Ground-state bootstrap of a chain of quartic oscillators

On the whole of ℝ³, with ħ = 1, H = ½(p_x² + p_y² + p_z²) + V and
  V = (x² + y² + z²) + 0.5(x⁴ + y⁴ + z⁴) + [(x − y)⁴ + (y − z)⁴].
Bound the ground energy E₀ on both sides.

Bounds, including derived ones, are rounded outwards (lower ones down, upper ones up). Widths and growth factors come from the printed numbers, and keep two significant digits.

Expanded, V = 1.5x⁴ − 4x³y + 6x²y² − 4xy³ + 2.5y⁴ − 4y³z + 6y²z² − 4yz³ + 1.5z⁴ + x² + y² + z². The ground state is invariant under (x, y, z) → (−x, −y, −z) and (x, z) → (z, x). The partial derivatives of V are
  V_x = 6x³ − 12x²y + 12xy² − 4y³ + 2x
  V_y = −4x³ + 12x²y − 12xy² + 10y³ − 12y²z + 12yz² − 4z³ + 2y
  V_z = −4y³ + 12y²z − 12yz² + 6z³ + 2z
Stationarity, ⟨[H, O]⟩ = 0, gives
  O = xp_x: ⟨p_x²⟩ = 6⟨x⁴⟩ − 12⟨x³y⟩ + 12⟨x²y²⟩ − 4⟨xy³⟩ + 2⟨x²⟩
  O = yp_y: ⟨p_y²⟩ = −4⟨x³y⟩ + 12⟨x²y²⟩ − 12⟨xy³⟩ + 10⟨y⁴⟩ − 12⟨y³z⟩ + 12⟨y²z²⟩ − 4⟨yz³⟩ + 2⟨y²⟩
  O = xp_y − yp_x: −4⟨x⁴⟩ + 6⟨x³y⟩ − 2⟨xy³⟩ − 12⟨xy²z⟩ + 12⟨xyz²⟩ − 4⟨xz³⟩ + 4⟨y⁴⟩ = 0
  O = yp_z − zp_y: 4⟨x³z⟩ − 12⟨x²yz⟩ + 12⟨xy²z⟩ − 4⟨y⁴⟩ + 2⟨y³z⟩ − 6⟨yz³⟩ + 4⟨z⁴⟩ = 0
So E₀ = ⟨ε⟩, with ε = 4.5x⁴ − 12x³y + 18x²y² − 12xy³ + 7.5y⁴ − 12y³z + 18y²z² − 12yz³ + 4.5z⁴ + 2x² + 2y² + 2z².

Every state has ⟨O†O⟩ ≥ 0, and the ground state also has ⟨O†[H, O]⟩ ≥ 0, as O cannot lower its energy. For O = ∂_x + W, with a polynomial W, these are ⟨P⟩ ≥ 0 and ⟨N⟩ ≥ 0, where
  P = xV_x + W² − W_x, N = ½V_xx − 2WV_x + 0.5|∇W|², and likewise in the other variables.

From below:
  O = ∂_x + 2.1x − 0.4y: P₁ = 6x⁴ − 12x³y + 12x²y² − 4xy³ + 6.41x² − 1.68xy + 0.16y² − 2.1
  O = ∂_y − 0.4x + 2.4y − 0.4z: P₂ = −4x³y + 12x²y² − 12xy³ + 10y⁴ − 12y³z + 12y²z² − 4yz³ + 0.16x² − 1.92xy + 0.32xz + 7.76y² − 1.92yz + 0.16z² − 2.4
  O = ∂_z − 0.4y + 2.1z: P₃ = −4y³z + 12y²z² − 12yz³ + 6z⁴ + 0.16y² − 1.68yz + 6.41z² − 2.1
  ε − 0.5P₁ − 0.5P₂ − 0.5P₃ = 1.5x⁴ − 4x³y + 6x²y² − 4xy³ + 2.5y⁴ − 4y³z + 6y²z² − 4yz³ + 1.5z⁴ − 1.285x² + 1.8xy − 0.16xz − 2.04y² + 1.8yz − 1.285z² + 3.3
This equals 2.66 + vᵀGv, where the positive pivots of G's Gaussian elimination show that it is a sum of squares:
  v = (z², yz, y², xz, xy, x², 1), G = [1.5, −2, 1, 0, 0.1, −0.09, −0.6425; −2, 4, −2, −0.1, −0.2, 0.1, 0.9; 1, −2, 2.5, 0.2, −2, 1, −1.02; 0, −0.1, 0.2, 0.18, −0.1, 0, −0.08; 0.1, −0.2, −2, −0.1, 4, −2, 0.9; −0.09, 0.1, 1, 0, −2, 1.5, −0.6425; −0.6425, 0.9, −1.02, −0.08, 0.9, −0.6425, 0.64], pivots ≈ 1.5, 1.3, 1.5, 0.16, 0.98, 0.48, 0.016
Hence E₀ ≥ 2.66.

From above:
  O = ∂_x + 3.1x − 0.32y + 0.06z: N₄ = −37.2x⁴ + 78.24x³y − 0.72x³z − 82.08x²y² + 1.44x²yz + 32.48xy³ − 1.44xy²z − 2.56y⁴ + 0.48y³z − 3.4x² − 10.72xy − 0.24xz + 6y² + 5.858
  O = ∂_y − 0.32x + 3.9y − 0.32z: N₅ = −2.56x⁴ + 38.88x³y − 2.56x³z − 101.28x²y² + 7.68x²yz + 100xy³ − 15.36xy²z + 7.68xyz² − 2.56xz³ − 78y⁴ + 100y³z − 101.28y²z² + 38.88yz³ − 2.56z⁴ + 6x² − 10.72xy − 0.6y² − 10.72yz + 6z² + 8.7074
  O = ∂_z + 0.06x − 0.32y + 3.1z: N₆ = 0.48xy³ − 1.44xy²z + 1.44xyz² − 0.72xz³ − 2.56y⁴ + 32.48y³z − 82.08y²z² + 78.24yz³ − 37.2z⁴ − 0.24xz + 6y² − 10.72yz − 3.4z² + 5.858
  −ε − 0.19N₄ − 0.14N₅ − 0.19N₆ = 2.9264x⁴ − 8.3088x³y + 0.4952x³z + 11.7744x²y² − 1.3488x²yz − 8.2624xy³ + 2.6976xy²z − 1.3488xyz² + 0.4952xz³ + 4.3928y⁴ − 8.2624y³z + 11.7744y²z² − 8.3088yz³ + 2.9264z⁴ − 2.194x² + 3.5376xy + 0.0912xz − 4.196y² + 3.5376yz − 2.194z² − 3.445076
This equals −4.63 + vᵀGv:
  v = (z², yz, y², xz, xy, x², 1), G = [2.9264, −4.1544, 2.2, 0.2476, 0, −0.43, −1.097; −4.1544, 7.3744, −4.1312, −0.6744, 1.1, 0, 1.7688; 2.2, −4.1312, 4.3928, 0.2488, −4.1312, 2.2, −2.098; 0.2476, −0.6744, 0.2488, 0.86, −0.6744, 0.2476, 0.0456; 0, 1.1, −4.1312, −0.6744, 7.3744, −4.1544, 1.7688; −0.43, 0, 2.2, 0.2476, −4.1544, 2.9264, −1.097; −1.097, 1.7688, −2.098, 0.0456, 1.7688, −1.097, 1.184924], pivots ≈ 2.9, 1.5, 2.1, 0.76, 0.35, 0.31, 0.034
Hence E₀ ≤ 4.63.

Give weight 1 to x, y and z and weight 2 to each momentum. Both conditions, for all O up to a total weight, and stationarity, for products of two such O, form a semidefinite program in the moments. Its least and greatest ⟨H⟩ bound E₀, and its duals are checked exactly. The width between the bounds is relative to the zero-point energy, E₀ − min V ≈ 3.32.

constraints | free moments | lower | upper | width | seconds
⟨V⟩ with position moments only | 13 | 0 | none | — | 0.02
weight 2, without ⟨O†[H, O]⟩ ≥ 0 | 12 | 2.81 | none | — | 0.02
weight 2 (13 operators) | 12 | 2.81 | 4.16 | 0.41 | 0.05
weight 3 (32 operators) | 32 | 3.3199 | 3.366 | 0.014 | 0.1
weight 4 (71 operators) | 65 | 3.323100 | 3.32355 | 1.4×10⁻⁴ | 0.8
weight 5 (140 operators) | 129 | 3.32311291 | 3.32311339 | 1.4×10⁻⁷ | 7

Trial states give E₀ ≤ 3.50 (Hartree product) and E₀ ≤ 3.32311295 (24 oscillator states a variable). The bootstrap's upper bound passes the first at weight 3.

With constraints left out at weight 4, each bound's distance from the opposite end of the best interval, [3.32311291, 3.32311295], grows by the factor in brackets:

restriction | lower | upper
no product of two momenta | 3.32298 (×10) | 3.32361 (×1.1)
no O above weight 2 mixes variables | 3.251 (×5600) | 3.50 (×400)
⟨O†O⟩ only without momenta | 3.10 (×17000) | 3.401 (×180)
⟨O†O⟩ only to weight 3 | 3.3206 (×190) | 3.334 (×25)
no O of weight 4 acts on x or z | 3.3209 (×170) | 3.360 (×84)

The same constraints bound other means. The further columns are uncertified.

mean of | certified at weight 4 | a loose optimum at weight 2, without ⟨O†[H, O]⟩ ≥ 0 | Hartree product state
x² | [0.21379, 0.21390] | 0.25 | 0.19
y² | [0.18618, 0.18631] | 0.22 | 0.15
xy | [0.04746, 0.04754] | 0.039 | 0 within 10⁻⁴
xz | [0.01827, 0.01835] | 0.011 | 0 within 10⁻⁴
x⁴ | [0.13137, 0.13146] | 0.085 | 0.10
p_x² | [1.25227, 1.25253] | 1.03 | 1.33

The covariance of x and y is in [0.04746, 0.04754], so they are correlated. O = x + y + z − 0.03x³ − 0.03x²y − 0.01x²z − 0.01xz² − 0.03yz² − 0.03z³ has zero mean, ⟨O[H, O]⟩ ≤ 1.4399 and ⟨O²⟩ ≥ 0.8072, so E₁ − E₀ ≤ 1.784 (diagonalization gives 1.783). The harmonic approximation min V + ½Σω, with min V ≈ 0 and ω ≈ 1.41, 1.41, 1.41, gives 2.115, which is provably too low.